Building Bazley's bound for ¹Σ⁺ and ³Σ⁺ in two electrons on three charges 2/3 (line with spacings R and 3R/2, R = 4 bohr)

Two electrons move in the continuum around fixed point charges: X(1), X(2) and X(3) lie on a line in that order, with spacings R and 3R/2, where R = 4. In atomic units Ĥ = h₁ + h₂ + 1/r₁₂, with h = −∇²/2 − (2/3)/r_X(1) − (2/3)/r_X(2) − (2/3)/r_X(3). Energies omit the Coulomb energy among the centres, (4/9)/4 + (4/9)/6 + (4/9)/10 ≈ 0.230. The point group is C∞v, of whose rotations about the z axis only multiples of 45° are used to sort the states. In each of the sectors ¹Σ⁺ (totally symmetric) and ³Σ⁺, the levels are E₀ ≤ E₁ ≤ …, with each multiplet counted once. Which configurations carry the lower bound on E₀?

Bounds are rounded outwards (lower ones down, upper ones up), and M's diagonal is rounded up with a margin. Gaps and percentages come from the printed numbers.

The states of h below −0.104 are counted by the eigenvalues above 1 of its Birman–Schwinger kernel. Expanding that in 1518 Sturmians, with a bound on the rest, shows that eigenvalue number 26 is at most 0.986, so there are only 25: 9×σ + 5×π + 2×δ + φ. Gaussian orbitals |i⟩ approximate those, and δ + 5×σ + 3×π more, marked °, allow for correlation. Bounds on their residuals prove h ≥ Σ eᵢ|i⟩⟨i| − 0.104(1 − P), where P projects on all 38. These are the main ones used below, with their radius about the centre of charge, their mean inverse distance from each kind of centre (which shows where they sit) and their e:

orbital | √⟨r²⟩ | ⟨1/r_X(1)⟩ | ⟨1/r_X(2)⟩ | ⟨1/r_X(3)⟩ | e
1σ | 3.31 | 0.40 | 0.57 | 0.15 | −0.5202
2σ | 5.01 | 0.34 | 0.26 | 0.39 | −0.4168
3σ | 5.19 | 0.33 | 0.33 | 0.41 | −0.3799
1π | 5.19 | 0.20 | 0.25 | 0.14 | −0.2629
4σ | 6.6 | 0.17 | 0.23 | 0.18 | −0.2202
2π | 7.0 | 0.16 | 0.17 | 0.18 | −0.1999
5σ | 7.2 | 0.19 | 0.20 | 0.19 | −0.1887
12σ° | 6.5 | 0.20 | 0.30 | 0.32 | −0.0478

Without repulsion a configuration has its bare energy, the sum of its e. A state with an electron outside P is only known to lie above −0.5202 − 0.104 = −0.6242, a ceiling on every bound from these orbitals. Bazley's projection restores part of the repulsion: by Cauchy–Schwarz, 1/r₁₂ is at least the operator that is (Q r₁₂ Q)⁻¹ on a set Q of configurations and 0 elsewhere, so that replacement lowers every level. A bound is set either by an eigenvalue of the matrix inside Q or by something left outside. Q starts from the lowest configuration. Each later step adds the lowest one outside if that holds the bound down, and otherwise the one that gains most at that step. The first few give a certificate: with their bare energies D on a diagonal and a rounded matrix M ≥ Q r₁₂ Q, completing squares in D + M⁻¹ − x leaves as many negative ones as there are eigenvalues below x. That is done with the exact M⁻¹ and shown rounded, without terms under 0.0005, and rounding M and x can leave it a little below the table's row for the same configurations. The conclusions use each table's last row, and not these short certificates.

¹Σ⁺ has 14·15/2 (σ⊗σ) + 8·9/2 (π⊗π) + 3·4/2 (δ⊗δ) + 1·2/2 (φ⊗φ) = 148 configurations. From above, 256 correlated Gaussians give −0.7926, which leaves 0.2478 to recover from bare (1σ)².

added to Q | its bare energy | bound set by | E₀ ≥ | recovered
(1σ)² | −0.5202 − 0.5202 = −1.0404 | 1σ 2σ | −0.9370 | 41.7%
1σ 2σ | −0.5202 − 0.4168 = −0.9370 | 1σ 3σ | −0.9001 | 56.6%
1σ 3σ | −0.5202 − 0.3799 = −0.9001 | (2σ)² | −0.8336 | 83.5%
(2σ)² | −0.4168 − 0.4168 = −0.8336 | 2σ 3σ | −0.7967 | 98.3%
2σ 3σ | −0.4168 − 0.3799 = −0.7967 | Q's matrix | −0.7965 | 98.4%
1σ 5σ | −0.5202 − 0.1887 = −0.7089 | Q's matrix | −0.7961 | 98.6%
(1π)² | −0.2629 − 0.2629 = −0.5258 | Q's matrix | −0.7958 | 98.7%
1σ 12σ° | −0.5202 − 0.0478 = −0.5680 | Q's matrix | −0.7955 | 98.8%
all 148 |  | Q's matrix | −0.7942 | 99.4%

For the first five, with x = −0.798:

rows of M | rows of M⁻¹, to four decimals | diagonal of D + M⁻¹ − x
3.53  −0.23  0.74  −0.67  −0.53 | 0.3011  0.0014  −0.0350  0.0219  0.0414 | 0.0587
−0.23  5.05  −2.02  0.68  −0.56 | 0.0014  0.2369  0.0853  −0.0067  0.0339 | 0.0979
0.74  −2.02  5.44  −1.53  0.09 | −0.0350  0.0853  0.2330  0.0453  −0.0018 | 0.1309
−0.67  0.68  −1.53  6.09  0.33 | 0.0219  −0.0067  0.0453  0.1795  −0.0147 | 0.1439
−0.53  −0.56  0.09  0.33  3.77 | 0.0414  0.0339  −0.0018  −0.0147  0.2774 | 0.2787

The quadratic form is about 0.279(v₅ + 0.149v₁ + 0.122v₂ − 0.006v₃ − 0.053v₄)² + 0.143(v₄ + 0.169v₁ − 0.034v₂ + 0.316v₃)² + 0.117(v₃ − 0.363v₁ + 0.747v₂)² + 0.0331(v₁ + 0.868v₂)² + 0.0036v₂². Outside Q nothing is below (3σ)² at −0.7598, so E₀ ≥ −0.798, against the table's −0.7965. Ignoring everything outside Q, (1σ)² alone, with its own ⟨r₁₂⟩, would give the false −1.0404 + 1/3.510 ≈ −0.755. Using only M's diagonal would give −0.760, which is 0.0326 above the upper bound.

³Σ⁺ has 14·13/2 (σ⊗σ) + 8·7/2 (π⊗π) + 3·2/2 (δ⊗δ) = 122 configurations. From above, 256 correlated Gaussians give −0.7889, which leaves 0.1481 to recover from bare 1σ 2σ.

added to Q | its bare energy | bound set by | E₀ ≥ | recovered
1σ 2σ | −0.5202 − 0.4168 = −0.9370 | 1σ 3σ | −0.9001 | 24.9%
1σ 3σ | −0.5202 − 0.3799 = −0.9001 | 2σ 3σ | −0.7967 | 94.7%
2σ 3σ | −0.4168 − 0.3799 = −0.7967 | Q's matrix | −0.7920 | 97.9%
1σ 5σ | −0.5202 − 0.1887 = −0.7089 | Q's matrix | −0.7913 | 98.4%
1σ 12σ° | −0.5202 − 0.0478 = −0.5680 | Q's matrix | −0.7912 | 98.4%
1π 2π | −0.2629 − 0.1999 = −0.4628 | Q's matrix | −0.7911 | 98.5%
1σ 4σ | −0.5202 − 0.2202 = −0.7404 | Q's matrix | −0.7910 | 98.6%
all 122 |  | Q's matrix | −0.7901 | 99.2%

For the first four, with x = −0.793:

rows of M | rows of M⁻¹, to four decimals | diagonal of D + M⁻¹ − x
6.38  −1.27  −1.60  0.62 | 0.1710  0.0306  0.0286  −0.0103 | 0.0270
−1.27  6.10  0.81  −0.71 | 0.0306  0.1732  −0.0102  0.0136 | 0.0661
−1.60  0.81  8.61  −0.26 | 0.0286  −0.0102  0.1224  0.0009 | 0.1187
0.62  −0.71  −0.26  7.45 | −0.0103  0.0136  0.0009  0.1364 | 0.2205

The quadratic form is about 0.221(v₄ − 0.047v₁ + 0.062v₂ + 0.004v₃)² + 0.119(v₃ + 0.241v₁ − 0.086v₂)² + 0.0644(v₂ + 0.523v₁)² + 0.0020v₁². Outside Q nothing is below 1σ 4σ at −0.7404, so E₀ ≥ −0.793, against the table's −0.7913. Ignoring everything outside Q, 1σ 2σ alone, with its own ⟨r₁₂⟩, would give the false −0.9370 + 1/6.368 ≈ −0.780. Using only M's diagonal would give −0.780, which is 0.0089 above the upper bound.

Taking out of the full Q every configuration with an orbital of one symmetry lowers the bounds by:

orbitals | ¹Σ⁺ | ³Σ⁺
σ | 0.2462 (to bare (1σ)²) | 0.1469 (to bare 1σ 2σ)
π | 0.0007 | 0.0003
δ | under 0.0001 | under 0.0001
φ | under 0.0001 | unused

The full bounds took 11 s. In the vector that attains each (uncertified), the slack comes from the projected repulsion and from replacing h by e. Those two parts reach from the unrounded bound up to that vector's own true energy, and so need not add up to the gap to the Gaussians' upper bound. That gap is also given relative to the ionization energy (the ion's ground energy, from a separate trial function, less this level's upper bound: −0.520 + 0.792 = 0.272 for ¹Σ⁺, −0.520 + 0.788 = 0.268 for ³Σ⁺).

sector | leading weights | true − projected repulsion | ⟨h₁ + h₂⟩ − bare | gap
¹Σ⁺ | 1σ 3σ 0.362, 1σ 2σ 0.311, (1σ)² 0.224 | 0.1414 − 0.1407 = 0.0007 | 0.0010 | 0.0016 (0.59%)
³Σ⁺ | 1σ 2σ 0.711, 1σ 3σ 0.211, 2σ 3σ 0.068 | 0.1275 − 0.1273 = 0.0002 | 0.0010 | 0.0012 (0.45%)